From DQG towards DQG+T1+T2, one inequality at a time: 1,2-difluoroethane (FCH₂CH₂F), (6e, 6o)

The model geometry is C2h, with these bond lengths in Å: C1–F1, C2–F2 1.37; C1–C2 1.53; C1–H1, C1–H2, C2–H3, C2–H4 1.09. Angles: F1–C1–C2 109°, H1–C1–C2 111°. Dihedrals: H1–C1–C2–F2 −62°, F1–C1–C2–F2 180°. H is the Coulomb Hamiltonian of 6 electrons in the 6 natural orbitals of a ¹Ag CASSCF/cc-pVDZ solution, with 14 inner orbitals (5 ag, 2 bg, 2 au, 5 bu) kept full. This finite model is defined by its integrals in double precision, and its lower bounds say nothing about the continuum.

Orbitals (C2h labels; main atomic weights):
1 (ag): σ(C1–C2); C 2p 67%, C 2s 22%
2 (bu): σ(C–F); F 2p 67%, C 2p 26%
3 (ag): σ(C–F); F 2p 65%, C 2p 32%
4 (bu): σ*(C–F, C–C); C 2p 37%, F 2p 23%, C 2s 23%
5 (ag): σ*(C–F); C 2p 50%, F 2p 20%, non-valence 10%
6 (bu): σ*(C1–C2); C 2p 75%, C 2s 16%

The determinant Φ with occupations |222000⟩ lies at −276.9388 hartree. E is H's lowest singlet eigenvalue, in millihartree (mEh) from there, and −E will be called the correlation energy. Starting from the DQG lower bound, how much does each short violated inequality of type T1 or T2 buy?

Energy bounds are rounded outwards (lower ones down, upper ones up). The gaps and percentages that follow come from the printed numbers.

⟨H⟩ is linear in the one- and two-electron density matrices (the moments), so its minimum under conditions that every state obeys is a lower bound, here certified in interval arithmetic. The minimizing moments are called the optimum. With annihilators a, occupations n = a†a and their total N, ⟨B†B⟩ ≥ 0 for any linear combination B of monomials aa (D), a†a† (Q) or a†a (G). For aaa (T1) or a†aa (T2), the three-electron terms cancel in ⟨B†B + BB†⟩ ≥ 0. The moments are spin-invariant, and obey the sum rules ⟨X(N − 6)⟩ = ⟨XS_z⟩ = 0 for X = 1 or a†a.

Full CI (92 ¹Ag functions) gives a state Ψ with the leading weights |222000⟩ 0.968, |211110⟩ 0.0091, |022002⟩ 0.0044, |202200⟩ 0.0029, |220200⟩ 0.0028, |220020⟩ 0.0021 and occupations 1.982, 1.978, 1.975, 0.026, 0.021, 0.018. Ψ proves E ≤ −68.2646 and is numerically exact, so a lower bound's gap to that is its own slack. DQG gives E ≥ −70.56, a gap of 3.4% of the correlation energy, and DQG+T1+T2 gives E ≥ −68.2855 (0.031%, in 0.8 s). Each step below finds a few monomials that expose a violation in the last optimum, imposes the condition on all their combinations (a small block of its matrix), and minimizes again. Progress is given as a share of the way from DQG to DQG+T1+T2. Moments are uncertified, and those of the DQG optimum include the occupations 1.980, 1.977, 1.975, 0.026, 0.021, 0.020.

Step 1. The optimum violates T1 on orbitals 1 [σ(C1–C2)], 2 [σ(C–F)], 4 [σ*(C–F, C–C)], 5 [σ*(C–F)] and 6 [σ*(C1–C2)]. Take B₁ = a₆↑a₅↑a₂↑ and B₂ = a₆↑a₄↑a₁↑ (braces are anticommutators).
rounded mean of | Ψ | DQG
{B₁†, B₁} = n₂↑n₅↑n₆↑ + (1−n₂↑)(1−n₅↑)(1−n₆↑) = 1 − n₂↑ − n₅↑ − n₆↑ + n₂↑n₅↑ + n₂↑n₆↑ + n₅↑n₆↑ | 0.0057 | 0.0056
{B₂†, B₂} = n₁↑n₄↑n₆↑ + (1−n₁↑)(1−n₄↑)(1−n₆↑) | 0.0004 | 0.0001
{B₁†, B₂} = [n₆↑ + (1−n₆↑)]a†₂↑a†₅↑a₄↑a₁↑ = a†₂↑a†₅↑a₄↑a₁↑ | 0.0015 | 0.0021
In the last column the cross term's size exceeds the Cauchy–Schwarz limit √(0.0056×0.0001) = 0.0007. For B = B₁ − 2B₂, ⟨B†B + BB†⟩ = 0.0056 + 4×0.0001 − 4×0.0021 = −0.0024, against 0.0013 in Ψ. Then E ≥ −70.52, up by 0.04, and 1.8% of the way.

Step 2. The optimum violates T2 on orbitals 1 [σ(C1–C2)] and 2, 3 [σ(C–F)]. Take B₁ = a†₂↓a₃↑a₁↑ and B₂ = a†₃↓a₂↑a₁↑.
rounded mean of | Ψ | after step 1
{B₁†, B₁} = n₁↑(1−n₂↓)n₃↑ + (1−n₁↑)n₂↓(1−n₃↑) = n₂↓ − n₁↑n₂↓ + n₁↑n₃↑ − n₂↓n₃↑ | 0.0053 | 0.0054
{B₂†, B₂} = n₁↑n₂↑(1−n₃↓) + (1−n₁↑)(1−n₂↑)n₃↓ | 0.0059 | 0.0048
{B₁†, B₂} = −[n₁↑ + (1−n₁↑)]a†₃↑a†₃↓a₂↓a₂↑ = −a†₃↑a†₃↓a₂↓a₂↑ | −0.0053 | −0.0056
In the last column the cross term's size exceeds the Cauchy–Schwarz limit √(0.0054×0.0048) = 0.0051. For B = B₁ + B₂, ⟨B†B + BB†⟩ = 0.0054 + 0.0048 − 2×0.0056 = −0.0010, against 0.0006 in Ψ. Then E ≥ −70.51, up by 0.01, and 2.2% of the way.

Step 3. The optimum violates T1 on orbitals 1 [σ(C1–C2)], 3 [σ(C–F)], 4 [σ*(C–F, C–C)] and 6 [σ*(C1–C2)]. Take B₁ = a₆↓a₆↑a₃↑, B₂ = a₄↓a₄↑a₁↑ and B₃ = a₆↓a₆↑a₁↑, with {B₁†, B₂} = 0.
rounded mean of | Ψ | after step 2
{B₁†, B₁} = n₃↑n₆↑n₆↓ + (1−n₃↑)(1−n₆↑)(1−n₆↓) = 1 − n₃↑ − n₆↑ − n₆↓ + n₃↑n₆↑ + n₃↑n₆↓ + n₆↑n₆↓ | 0.0153 | 0.0135
{B₂†, B₂} = n₁↑n₄↑n₄↓ + (1−n₁↑)(1−n₄↑)(1−n₄↓) | 0.0117 | 0.0119
{B₃†, B₃} = n₁↑n₆↑n₆↓ + (1−n₁↑)(1−n₆↑)(1−n₆↓) | 0.0028 | 0.0031
{B₁†, B₃} = [n₆↑n₆↓ − (1−n₆↑)(1−n₆↓)]a†₃↑a₁↑ = −(1 − n₆↑ − n₆↓)a†₃↑a₁↑ | −0.0058 | −0.0065
{B₂†, B₃} = [n₁↑ + (1−n₁↑)]a†₄↑a†₄↓a₆↓a₆↑ = a†₄↑a†₄↓a₆↓a₆↑ | 0.0020 | 0.0036
For B = B₁ − B₂ + 3B₃, the last column gives ⟨B†B + BB†⟩ = 0.0135 + 0.0119 + 9×0.0031 − 6×0.0065 − 6×0.0036 = −0.0073, against 0.0054 in Ψ. Then E ≥ −70.43, up by 0.08, and 5.7% of the way.

Step 4. The optimum violates T1 on orbitals 1 [σ(C1–C2)], 2, 3 [σ(C–F)], 4 [σ*(C–F, C–C)] and 5 [σ*(C–F)]. Take B₁ = a₅↓a₃↑a₁↑ and B₂ = a₄↓a₂↑a₁↑.
rounded mean of | Ψ | after step 3
{B₁†, B₁} = n₁↑n₃↑n₅↓ + (1−n₁↑)(1−n₃↑)(1−n₅↓) = 1 − n₁↑ − n₃↑ − n₅↓ + n₁↑n₃↑ + n₁↑n₅↓ + n₃↑n₅↓ | 0.00505 | 0.00468
{B₂†, B₂} = n₁↑n₂↑n₄↓ + (1−n₁↑)(1−n₂↑)(1−n₄↓) | 0.00577 | 0.00462
{B₁†, B₂} = [n₁↑ + (1−n₁↑)]a†₃↑a†₅↓a₄↓a₂↑ = a†₃↑a†₅↓a₄↓a₂↑ | −0.00518 | −0.00497
In the last column the cross term's size exceeds the Cauchy–Schwarz limit √(0.00468×0.00462) = 0.00465. For B = B₁ + B₂, ⟨B†B + BB†⟩ = 0.00468 + 0.00462 − 2×0.00497 = −0.00064, against 0.00046 in Ψ. Then E ≥ −70.41, up by 0.02, and 6.6% of the way.

Step 5. The optimum violates T1 on orbitals 1 [σ(C1–C2)], 3 [σ(C–F)], 4 [σ*(C–F, C–C)] and 6 [σ*(C1–C2)]. Take B₁ = a₆↑a₄↓a₃↑, B₂ = a₆↓a₆↑a₁↑ and B₃ = a₆↑a₄↓a₁↑.
rounded mean of | Ψ | after step 4
{B₁†, B₁} = n₃↑n₄↓n₆↑ + (1−n₃↑)(1−n₄↓)(1−n₆↑) = 1 − n₃↑ − n₄↓ − n₆↑ + n₃↑n₄↓ + n₃↑n₆↑ + n₄↓n₆↑ | 0.0057 | 0.0039
{B₂†, B₂} = n₁↑n₆↑n₆↓ + (1−n₁↑)(1−n₆↑)(1−n₆↓) | 0.0028 | 0.0033
{B₃†, B₃} = n₁↑n₄↓n₆↑ + (1−n₁↑)(1−n₄↓)(1−n₆↑) | 0.0017 | 0.0011
{B₁†, B₂} = −[n₆↑ + (1−n₆↑)]a†₃↑a†₄↓a₆↓a₁↑ = −a†₃↑a†₄↓a₆↓a₁↑ | 0.0013 | 0.0018
{B₁†, B₃} = [n₄↓n₆↑ − (1−n₄↓)(1−n₆↑)]a†₃↑a₁↑ = −(1 − n₄↓ − n₆↑)a†₃↑a₁↑ | −0.0016 | −0.0018
{B₂†, B₃} = −[n₁↑n₆↑ − (1−n₁↑)(1−n₆↑)]a†₆↓a₄↓ = (1 − n₁↑ − n₆↑)a†₆↓a₄↓ | 0.0006 | 0.0012
For B = B₁ − B₂ + 2B₃, the last column gives ⟨B†B + BB†⟩ = 0.0039 + 0.0033 + 4×0.0011 − 2×0.0018 − 4×0.0018 − 4×0.0012 = −0.0040, against 0.0039 in Ψ. Then E ≥ −70.37, up by 0.04, and 8.4% of the way.

Step 6. The optimum violates T2 on orbitals 1 [σ(C1–C2)], 4 [σ*(C–F, C–C)] and 6 [σ*(C1–C2)]. Take B₁ = a†₆↓a₄↑a₁↑ and B₂ = a†₆↓a₆↑a₁↑.
rounded mean of | Ψ | after step 5
{B₁†, B₁} = n₁↑n₄↑(1−n₆↓) + (1−n₁↑)(1−n₄↑)n₆↓ = n₆↓ + n₁↑n₄↑ − n₁↑n₆↓ − n₄↑n₆↓ | 0.0162 | 0.0146
{B₂†, B₂} = n₁↑n₆↑(1−n₆↓) + (1−n₁↑)(1−n₆↑)n₆↓ | 0.0016 | 0.0012
{B₁†, B₂} = [n₁↑(1−n₆↓) − (1−n₁↑)n₆↓]a†₄↑a₆↑ = (n₁↑ − n₆↓)a†₄↑a₆↑ | −0.0048 | −0.0048
In the last column the cross term's size exceeds the Cauchy–Schwarz limit √(0.0146×0.0012) = 0.0042. For B = B₁ + 3B₂, ⟨B†B + BB†⟩ = 0.0146 + 9×0.0012 − 6×0.0048 = −0.0034, against 0.0018 in Ψ. Then E ≥ −70.34, up by 0.03, and 9.7% of the way.

Step 7. The optimum violates T1 on orbitals 1 [σ(C1–C2)], 2, 3 [σ(C–F)], 4 [σ*(C–F, C–C)] and 6 [σ*(C1–C2)]. Take B₁ = a₆↓a₂↑a₁↑ and B₂ = a₄↓a₃↑a₂↑.
rounded mean of | Ψ | after step 6
{B₁†, B₁} = n₁↑n₂↑n₆↓ + (1−n₁↑)(1−n₂↑)(1−n₆↓) = 1 − n₁↑ − n₂↑ − n₆↓ + n₁↑n₂↑ + n₁↑n₆↓ + n₂↑n₆↓ | 0.00194 | 0.00242
{B₂†, B₂} = n₂↑n₃↑n₄↓ + (1−n₂↑)(1−n₃↑)(1−n₄↓) | 0.00174 | 0.00098
{B₁†, B₂} = −[n₂↑ + (1−n₂↑)]a†₁↑a†₆↓a₄↓a₃↑ = −a†₁↑a†₆↓a₄↓a₃↑ | 0.00134 | 0.00202
In the last column the cross term's size exceeds the Cauchy–Schwarz limit √(0.00242×0.00098) = 0.00154. For B = B₁ − B₂, ⟨B†B + BB†⟩ = 0.00242 + 0.00098 − 2×0.00202 = −0.00064, against 0.00100 in Ψ. Then E ≥ −70.33, up by 0.01, and 10% of the way.

Step 8. The optimum violates T2 on orbitals 4 [σ*(C–F, C–C)], 5 [σ*(C–F)] and 6 [σ*(C1–C2)]. Take B₁ = a†₆↓a₅↑a₄↑ and B₂ = a†₄↓a₅↑a₄↑.
rounded mean of | Ψ | after step 7
{B₁†, B₁} = n₄↑n₅↑(1−n₆↓) + (1−n₄↑)(1−n₅↑)n₆↓ = n₆↓ + n₄↑n₅↑ − n₄↑n₆↓ − n₅↑n₆↓ | 0.0070 | 0.0076
{B₂†, B₂} = n₄↑(1−n₄↓)n₅↑ + (1−n₄↑)n₄↓(1−n₅↑) | 0.0012 | 0.0003
{B₁†, B₂} = −[n₄↑n₅↑ − (1−n₄↑)(1−n₅↑)]a†₄↓a₆↓ = (1 − n₄↑ − n₅↑)a†₄↓a₆↓ | 0.0019 | 0.0023
In the last column the cross term's size exceeds the Cauchy–Schwarz limit √(0.0076×0.0003) = 0.0015. For B = B₁ − 3B₂, ⟨B†B + BB†⟩ = 0.0076 + 9×0.0003 − 6×0.0023 = −0.0035, against 0.0064 in Ψ. Then E ≥ −70.32, up by 0.01, and 11% of the way.

Some later steps, taken in the same way:
step | type | the block's lowest eigenvalue | E ≥ | of the way | gap over −E
10 | T1 | −0.00040 | −70.25 | 14% | 2.9%
15 | T2 | −0.00029 | −70.15 | 18% | 2.8%
20 | T1 | −0.00018 | −70.04 | 23% | 2.6%
30 | T1 | −0.00014 | −69.70 | 38% | 2.1%
40 | T2 | −0.00018 | −69.62 | 41% | 2.0%

At step 10, withdrawing the block of step 1, 2, 3, 4, 5, 6, 7 or 8 would cost 0.01, 0.01, 0.15, 0.01, 0.08, 0.07, 0.01 or under 0.01 mEh. After step 40, the whole matrices still have an eigenvalue of −0.0010 in T1 and −0.0023 in T2.